Cutting benzocyclobutadiene into fragments: lower bounds in the Hubbard model

The molecule is C₈H₆, with the SMILES C1=Cc2ccccc21. Its eight carbons, numbered in that order, have one π orbital each, and the nine bonds are 1–2–…–8, 1–8 and 3–8. The Hamiltonian is H = −t Σ hᵢⱼ + U Σ nᵢ↑nᵢ↓, where hᵢⱼ = Σσ (c†ᵢσ cⱼσ + h.c.) hops along a bond. Here t = 1 and U = 8, so energies are in units of t.

We bound E₀, the lowest energy of this finite lattice model with eight π electrons, using interacting pieces of at most six atoms.

Bounds are rounded outwards (lower ones down, upper ones up). Gaps and percentages come from the printed numbers.

From above, the best determinant found, which breaks spin symmetry with |n↑ − n↓| up to 0.94, gives −2.189 and a Lanczos vector of spin 0 over 4900 determinants gives E₀ ≤ −2.868, with a hopping energy of −5.36. For a lower bound, put xᵢ = nᵢ − 1 and qᵢ = xᵢ²/2. Since Σxᵢ = 0, the on-site terms equal 8Σqᵢ. If H is cut into pieces, E₀ is at least the sum of their lowest eigenvalues, each taken over all electron numbers N and spins S (Anderson's bound).

Start with the bonds. Each term is shared equally among those of the nine pieces that contain it. Like pieces share a row.

piece | how many | N, S | energy ≥
−h₁₂ + 4(q₁ + q₂) | 4 | 2, 0 | −0.8285
−h₁₈ + 4q₁ + (8/3)q₈ | 4 | 2, 0 | −0.9368
−h₃₈ + (8/3)(q₃ + q₈) | 1 | 2, 0 | −1.0704

So E₀ ≥ −4×0.8285 − 4×0.9368 − 1.0704 = −8.1316. The pieces' ground states disagree: ⟨q₃⟩ is 0.090 in {2, 3} but 0.111 in {3, 8} (the symmetry-averaged trial state has 0.046). Moving a little of a term to the piece where it contributes the higher energy raises the sum.

The next table tunes the shares, then adds a free-electron piece that spans the whole graph (its minimum is −Σ|one-electron levels|), and then lets overlapping pieces trade terms Sᵢ·Sⱼ, xᵢxⱼ and longer hops that cancel in the sum. A piece that lies inside a larger one is dropped.

pieces | how many | atoms in each | equal | tuned | free piece | trades | gap/hopping energy | seconds
bonds | 9 | 2 | −8.132 | −8.084 | −7.042 | −7.042 | 78% | 0.9
stars (an atom and its neighbours) | 8 | 3–4 | −4.620 | −3.647 | −3.647 | −3.631 | 14% | 2.1
connected triples | 12 | 3 | −5.034 | −4.170 | −4.170 | −4.158 | 24% | 2.5
squares and hexagons | 2 | 4–6 | −3.524 | −3.514 | −3.514 | −3.503 | 12% | 3.0
connected sets of four | 15 | 4 | −4.775 | −3.349 | −3.349 | −3.221 | 6.6% | 9.6
bonds with all their neighbours | 6 | 4–6 | −4.205 | −3.091 | −3.091 | −3.066 | 3.7% | 11

For the bonds with all their neighbours, the three steps remove 83%, 0% and 2% of the equal shares' gap. The connected sets of four end above the squares and hexagons, although the latter have up to six atoms.

Here is a whole certificate on the bonds with all their neighbours, with the shares from the column “trades” rounded. One piece is left with no terms. Copies are images under the symmetry (1↔2, 3↔8, 4↔7, 5↔6). A piece's slack is its mean in the symmetry-averaged trial state less its bound.

piece | copies | N, S | energy ≥ | slack
−(h₁₂ + h₁₈ + h₂₃) − 0.59(h₃₄ + h₇₈) − 1.02h₃₈ + 0.03h₄₇ + 8(q₁ + q₂) + 7.96(q₃ + q₈) + 0.49(q₄ + q₇) − 0.02(x₁x₃ + x₁x₈ + x₂x₃ + x₂x₈ + x₃x₈) − 0.31(x₁x₇ + x₂x₄) − 0.54(x₃x₄ + x₇x₈) − 0.27(x₃x₇ + x₄x₈) − 0.04x₄x₇ − 0.04(S₁·S₃ + S₂·S₈) + 0.13(S₁·S₇ + S₂·S₄) + 0.01(S₁·S₈ + S₂·S₃) + 0.03(S₃·S₄ + S₄·S₇ + S₇·S₈) + 0.17(S₃·S₇ + S₄·S₈) + 0.06S₃·S₈ | 1 | 6, 0 | −1.625 | 0.072
0.01(h₃₆ + h₃₈) − 0.24h₆₇ − 0.18h₇₈ − 0.02q₃ + 0.36q₆ + 2.58q₇ + 0.06q₈ + 0.02(x₁x₃ + x₁x₈) + 0.31x₁x₇ + 0.07(x₃x₆ + x₇x₈) + 0.27x₃x₇ + 0.01x₃x₈ − 0.23x₆x₇ − 0.26x₆x₈ + 0.04S₁·S₃ − 0.13S₁·S₇ − 0.01S₁·S₈ + 0.02S₃·S₆ − 0.17S₃·S₇ − 0.03S₃·S₈ + 0.14S₆·S₇ + 0.13S₆·S₈ + 0.1S₇·S₈ | 2 | 5, 1/2 | −0.297 | 0.044
−0.23h₃₄ − 0.01h₃₆ − 0.5h₄₅ − 0.27h₅₆ + 4.92q₄ + 4.61q₅ + 0.09q₆ + 0.47x₃x₄ + 0.26x₃x₅ − 0.07x₃x₆ + 0.81x₄x₅ + 0.42x₄x₆ + 0.24x₅x₆ − 0.13(S₃·S₄ + S₃·S₅) − 0.02S₃·S₆ − 0.08S₄·S₅ + 0.09S₄·S₆ + 0.02S₅·S₆ | 2 | 4, 0 | −0.277 | 0.022
−0.26(h₄₅ + h₆₇) − 0.03h₄₇ − 0.46h₅₆ + 0.01(q₄ + q₇) + 2.94(q₅ + q₆) − 0.58(x₄x₅ + x₆x₇) − 0.42(x₄x₆ + x₅x₇) + 0.04x₄x₇ − 0.48x₅x₆ − 0.06(S₄·S₅ + S₆·S₇) − 0.09(S₄·S₆ + S₅·S₇) − 0.03S₄·S₇ − 0.04S₅·S₆ | 1 | 4, 0 | −0.315 | 0.015

So E₀ ≥ −1.625 − 2×0.297 − 2×0.277 − 0.315 = −3.088. The slacks of all copies add up to 0.219, which is this certificate's gap up to rounding, and 40% of that lies in the piece on {1, 3, 6, 7, 8} and its image. The best entry in the table of all the cuts gives −3.066 ≤ E₀ ≤ −2.868.